Effective mass along ∇z from the ground state's density, in a rhombohedral lattice with space group R32

In the infinite continuum, H = −∇² + (∇²√ρ)/√ρ has ground state √ρ, where

ρ = 1 − 0.25 C₁ − 0.25 C₂
C₁ = cos(x + z) + cos(y − z) + cos(x − y − z)
C₂ = sin(2x − y) − sin(x − 2y) − sin(x + y)

The coordinates are the phases of the reciprocal basis vectors, in which ∇² = ∂x² + ∂x∂y + ∂y² + 0.25∂z². For small k along ∇z the lowest band is φ|k|². Bound φ = m/m*, which is also a mean-field condensate's superfluid fraction at this density.

Bounds and percentage ranges are rounded outwards (lower limits down, upper ones up). Percentages come from the printed numbers.

For periodic u, the state √ρ exp(iκ(z + u)) has energy κ²J, where J = ⟨ρ|∇(z + u)|²⟩ is a mean over the cell. The best u is exact to order κ², so φ = min J/0.25. Subdividing the cell proves 0.24 ≤ ρ ≤ 1.76, so φ ≥ 0.24. By Cauchy–Schwarz, any conserved current also gives a lower bound. A uniform one gives φ ≥ 1/⟨1/ρ⟩ ≥ 0.77, and straight streamlines (Leggett) the mean of each line's harmonic mean, φ ≥ 0.89. At fixed z, ρ averages to 1, so no u(z) improves on φ ≤ 1.

Any u has a residual r = ∇·ρ∇(z + u), and correcting it would lower J by exactly ⟨r (−∇·ρ∇)⁻¹ r⟩. Replacing ρ there by its extremes puts the minimum between J − R/0.24 and J − R/1.76, where R = ⟨r (−∇²)⁻¹ r⟩. These four waves are needed, with −∇²f = tf:

wave | t | mean square
f₁ = sin(x + z) − sin(y − z) − sin(x − y − z) | 1.25 | 3/2
f₂ = sin(x − 2z) − sin(y + 2z) − sin(x − y + 2z) | 2 | 3/2
f₃ = sin(2x + 2z) − sin(2y − 2z) − sin(2x − 2y − 2z) | 5 | 3/2
f₄ = cos(3x − 2y − z) − cos(3x − y + z) − cos(2x − 3y − z) + cos(2x + y + z) + cos(x − 3y + z) − cos(x + 2y − z) | 7.25 | 3

∇z·∇C₁ = −0.25 f₁ and ∇z·∇C₂ = 0. So u = 0 has r = 0.0625 f₁ and R = 0.0625²×(3/2)/1.25 ≈ 0.0046875, giving 0.921 ≤ φ ≤ 0.990. Next vary u in f₁.

−∇·(C₁∇f₁) = −f₂ + (5/4) f₃
−∇·(C₂∇f₁) = (11/8) f₄

With coefficient c₁, J = 0.25 − 0.1875 c₁ + 1.875 c₁². Near its minimum, u = 0.05 f₁ has J ≈ 0.24531 and
r = −0.0125 f₂ + 0.015625 f₃ + 0.0171875 f₄.
Then R ≈ 0.000313 (39% from f₄, 37% from f₂ and the rest from f₃), so 0.9760 ≤ φ ≤ 0.9806. The best u has the symmetry of ∇z·∇ρ, and all such waves up to a cutoff give:

symmetrized waves in u | J/0.25 ≤ | φ ≥ | φ ≤ | width/(1 − φ) | time
1 with t ≤ 1.25 | 0.9813 | 0.9760 | 0.9806 | 23% | 1 ms
3 with t ≤ 2.25 | 0.9808 | 0.9771 | 0.9803 | 16% | 0.8 ms
8 with t ≤ 5.25 | 0.9804 | 0.9780 | 0.9801 | 10% | 1 ms
19 with t ≤ 11 | 0.97983 | 0.97948 | 0.97978 | 1.5% | 1 ms
46 with t ≤ 19.25 | 0.979733 | 0.979691 | 0.979727 | 0.18% | 2 ms
103 with t ≤ 32 | 0.9797210 | 0.9797143 | 0.9797201 | 0.029% | 2 ms
227 with t ≤ 56.25 | 0.97971903 | 0.97971823 | 0.97971892 | 0.0034% | 10 ms
501 with t ≤ 95 | 0.97971877 | 0.97971873 | 0.97971877 | 0.00020% | 20 ms

So 1.02070107 ≤ m*/m ≤ 1.02070112. Second order in ρ − 1 gives 1 − 0.0046875/0.25, which is provably too high, by 7.5% to 7.6% of 1 − φ. Along ∇x, φ lies in [0.9041, 0.9042], so that direction is heavier.

Changing the modulation gives:

ρ | second order | certified φ
1 − 0.125 C₁ − 0.125 C₂ | 0.9953 | [0.9952, 0.9953]
1 − 0.25 C₂ | 1 | 1
1 − 0.25 C₁ | 0.9813 | [0.9803, 0.9804]